A quantum Hall bilayer at total filling 1 of graphene's N = 3 Landau level, with bare Coulomb repulsion

Spin-polarized electrons, half in each of two infinite planes, are confined to graphene's N = 3 Landau level, at total filling ν = 1, with no tunnelling. Lengths are in magnetic lengths ℓ, and energies in e²/ℓ. The pair potential is v(r) = 1/r, with transform v̂(k) = 2π/k. The level's form factor is F = 1 − (5/4)x + (1/4)x² − (1/96)x³, with x = k². Between the layers it is v_o = v(√(r² + d²)), for separations d = 0.2, 0.6 and 3. We bound ε, the least interaction energy per particle less the uniform mean field, in this projected model.

Bounds are rounded outwards: lower ones and their terms down, and upper ones (the trial states' energies) up. Gaps and percentages come from the printed numbers.

A particle has on average aₘ ≥ 0 partners of relative angular momentum m in its own layer, and bₘ ≥ 0 in the other. The guiding centres Rⱼ have three nonnegative structure factors s = ⟨|Σⱼσⱼ exp(ik·Rⱼ)|²⟩/N, averaged over angles. In s₊, σ = 1 and the mean density's peak is removed; in s₋, σ = ±1 by layer; and in sₓ, σ flips the layer. With [f] = ∫s f exp(−x/2) dx, x = k² and Laguerre's Lₘ(x),

aₘ = 1 − 2(−1)ᵐ + ([Lₘ]₊ + [Lₘ]₋)/2, bₘ = 1 + ([Lₘ]₊ − [Lₘ]₋)/2, [Lₘ]ₓ = (−1)ᵐ(2 − bₘ).

The last relation holds because swapping a pair's labels is, by the statistics, swapping its positions. Likewise aₘ = 0 for even m. With U_± = F²(v̂ ± v̂_o)/(8π), ε = ε₀ + ([U₊]₊ + [U₋]₋)/2, where ε₀ = −½∫(U₊ + U₋) exp(−x/2) dx = −0.31517, rounded down. Since s ≥ 0, any W ≤ U has [W] ≤ [U], and any Y ≥ 0 has [Y] ≥ 0. A certificate is a W whose moment the constraints bound from below. Interval arithmetic proves each inequality for all x > 0.

d = 0.2.
W₊ = 0.007375L₀ + 0.004205L₂ + 0.00419L₄ + 0.004535L₅ + 0.00235L₆ + 0.00005L₇ = 0.022705 − 0.062295x + 0.110995x²/2 − 0.11086x³/6 + 0.063865x⁴/24 − 0.019685x⁵/120 + 0.0027x⁶/720 − 0.00005x⁷/5040 ≤ U₊
W₋ = 0.007315L₀ + 0.004175L₂ + 0.00419L₄ + 0.004535L₅ + 0.00235L₆ + 0.00005L₇ = 0.022615 − 0.062235x + 0.110965x²/2 − 0.11086x³/6 + 0.063865x⁴/24 − 0.019685x⁵/120 + 0.0027x⁶/720 − 0.00005x⁷/5040 ≤ U₋
Y = 0.00001L₀ ≥ 0

x | 0.5 | 1.1 | 2 | 3 | 4 | 6.8 | 8 | 16
U₊ | 0.1257 | 0.0032 | 0.1055 | 0.1504 | 0.0928 | 0.0941 | 0.3850 | 0.4932
W₊ | 0.0033 | 0.0004 | 0.0099 | 0.0148 | 0.0074 | 0.0243 | 0.1027 | 0.1883
U₋ | 0.0089 | 0.0003 | 0.0148 | 0.0258 | 0.0183 | 0.0240 | 0.1061 | 0.1874
W₋ | 0.0032 | 0.0003 | 0.0098 | 0.0148 | 0.0073 | 0.0240 | 0.1021 | 0.1853
Y | 0.00001 | 0.00001 | 0.00001 | 0.00001 | 0.00001 | 0.00001 | 0.00001 | 0.00001

So [W₊]₊ + [W₋]₋ − [Y]ₓ = 0.05394 − 0.04541ν + 0.00007b₀ + 0.00003b₂ + 0.00907a₅ + 0.0001a₇, and ε ≥ −0.31517 + 0.00426 = −0.31091.

d = 0.6.
W₊ = 0.012965L₀ + 0.007455L₂ − 0.00001L₃ + 0.007235L₄ + 0.00799L₅ + 0.00415L₆ + 0.000205L₇ = 0.03999 − 0.110105x + 0.19729x²/2 − 0.199005x³/6 + 0.11661x⁴/24 − 0.037195x⁵/120 + 0.005585x⁶/720 − 0.000205x⁷/5040 ≤ U₊
W₋ = 0.012985L₀ + 0.007465L₂ + 0.00001L₃ + 0.007235L₄ + 0.00801L₅ + 0.00415L₆ + 0.000215L₇ = 0.04007 − 0.110355x + 0.19777x²/2 − 0.199575x³/6 + 0.11706x⁴/24 − 0.037425x⁵/120 + 0.005655x⁶/720 − 0.000215x⁷/5040 ≤ U₋
Y = 0.00006L₀ + 0.00001L₂ − 0.00002L₃ − 0.00002L₅ − 0.00001L₇ = 0.00002 + 0.00021x − 0.00046x²/2 + 0.00057x³/6 − 0.00045x⁴/24 + 0.00023x⁵/120 − 0.00007x⁶/720 + 0.00001x⁷/5040 ≥ 0

x | 0.5 | 1 | 2 | 2.9 | 4 | 6.4 | 7.8 | 10
U₊ | 0.1113 | 0.00004 | 0.0859 | 0.1204 | 0.0723 | 0.0313 | 0.2445 | 0.8643
W₊ | 0.0057 | −0.0001 | 0.0173 | 0.0260 | 0.0127 | 0.0198 | 0.1541 | 0.5778
U₋ | 0.0233 | 0.00001 | 0.0344 | 0.0567 | 0.0388 | 0.0200 | 0.1674 | 0.6389
W₋ | 0.0058 | −0.0001 | 0.0174 | 0.0260 | 0.0128 | 0.0199 | 0.1542 | 0.5776
Y | 0.0001 | 0.0001 | 0.00004 | 0.00002 | 0.0001 | 0.0002 | 0.0003 | 0.0009

So [W₊]₊ + [W₋]₋ − [Y]ₓ = 0.0942 − 0.07998ν + 0.00004b₀ + 0.016a₅ + 0.00042a₇, and ε ≥ −0.31517 + 0.00711 = −0.30806.

d = 3.
W₊ = 0.0151L₀ + 0.0087L₂ + 0.00825L₄ + 0.0093L₅ + 0.00485L₆ + 0.00035L₇ = 0.04655 − 0.12845x + 0.2313x²/2 − 0.23525x³/6 + 0.13975x⁴/24 − 0.04575x⁵/120 + 0.0073x⁶/720 − 0.00035x⁷/5040 ≤ U₊
W₋ = W₊ ≤ U₋

x | 0.5 | 1 | 1.5 | 2 | 4 | 6.1 | 6.2 | 10
U₊ | 0.07533 | 0.00003 | 0.02530 | 0.06102 | 0.05569 | 0.00993 | 0.01431 | 0.7516
W₊ | 0.00669 | −0.00001 | 0.00846 | 0.02019 | 0.01447 | 0.00962 | 0.01412 | 0.6673
U₋ | 0.05921 | 0.00003 | 0.02405 | 0.05929 | 0.05542 | 0.00992 | 0.01429 | 0.7515

So [W₊]₊ + [W₋]₋ = 0.109 − 0.0931ν + 0.0186a₅ + 0.0007a₇, and ε ≥ −0.31517 + 0.00795 = −0.30722.

Upper bounds come from Hartree–Fock states. In a coherent one every electron is in the layers' even superposition, and in a staggered one each layer has its own shifted copy of the pattern.

State | d = 0.2 | d = 0.6 | d = 3
coherent uniform occupation | −0.2944 | −0.2688 | −0.2162
staggered stripes | −0.2737 (period 9.2) | −0.2693 (period 7.4) | −0.2674 (period 6.8)
staggered triangular Wigner crystal | −0.2490 | −0.2470 | −0.2452
staggered square Wigner crystal | −0.2523 | −0.2475 | −0.2434
staggered square crystal of 2-particle bubbles | −0.2583 | −0.2553 | −0.2511

Optimized lower bounds follow, first from the pair constraints up to a given m, and last with one group of them left out.

Constraints | d = 0.2 | d = 0.6 | d = 3 | Time
s ≥ 0 alone | −0.3152 | −0.3152 | −0.3152 | –
m ≤ 1 | −0.3152 | −0.3152 | −0.3152 | 0.3 s
m ≤ 3 | −0.3152 | −0.3152 | −0.3152 | 0.3 s
m ≤ 5 | −0.3141 | −0.3133 | −0.3131 | 0.3 s
m ≤ 7 | −0.3109 | −0.3080 | −0.3070 | 0.3 s
m ≤ 11 | −0.3105 | −0.3068 | −0.3054 | 0.4 s
m ≤ 15 | −0.3105 | −0.3067 | −0.3054 | 0.8 s
m ≤ 19 | −0.3105 | −0.3067 | −0.3054 | 0.8 s
m ≤ 19 without the statistics' zeros | −0.3105 | −0.3070 | −0.3062 | –
m ≤ 18 without aₘ ≥ 0 | −0.3145 | −0.3142 | −0.3142 | –
m ≤ 19 without bₘ ≥ 0 | −0.3106 | −0.3068 | −0.3054 | –
m ≤ 19 without sₓ ≥ 0 | −0.3105 | −0.3067 | −0.3054 | –

With gaps relative to the best trial energy:
At d = 0.2, −0.3105 ≤ ε ≤ −0.2944 (5.5%).
At d = 0.6, −0.3067 ≤ ε ≤ −0.2693 (14%), so the coherent uniform state (Halperin's 111) isn't the ground state.
At d = 3, −0.3054 ≤ ε ≤ −0.2674 (14%), so the coherent uniform state (Halperin's 111) isn't the ground state.

The first amplitudes at the relaxations' optima are uncertified, and 0 means under 0.0005.

m | 0 | 1 | 2 | 3 | 4 | 5 | 6 | 7
pseudopotential Vₘ in a layer | 0.470 | 0.349 | 0.345 | 0.310 | 0.306 | 0.282 | 0.247 | 0.214
d = 0.2, Vₘ across | 0.440 | 0.344 | 0.330 | 0.302 | 0.291 | 0.268 | 0.240 | 0.213
d = 0.2, aₘ | 0 | 2.26 | 0 | 0.88 | 0 | 0 | 0 | 4.75
d = 0.2, bₘ | 0.37 | 1.69 | 0 | 2.35 | 0.99 | 2.21 | 0.53 | 0
d = 0.6, Vₘ across | 0.390 | 0.326 | 0.305 | 0.283 | 0.267 | 0.247 | 0.226 | 0.207
d = 0.6, aₘ | 0 | 2.26 | 0 | 1.00 | 0 | 0 | 0 | 3.95
d = 0.6, bₘ | 0.09 | 1.74 | 0 | 2.76 | 0.34 | 3.45 | 0.18 | 0.23
d = 3, Vₘ across | 0.228 | 0.214 | 0.203 | 0.193 | 0.184 | 0.175 | 0.168 | 0.161
d = 3, aₘ | 0 | 2.26 | 0 | 1.12 | 0 | 0 | 0 | 3.31
d = 3, bₘ | 0.003 | 1.71 | 0.19 | 2.32 | 0.96 | 3.16 | 0.24 | 0.70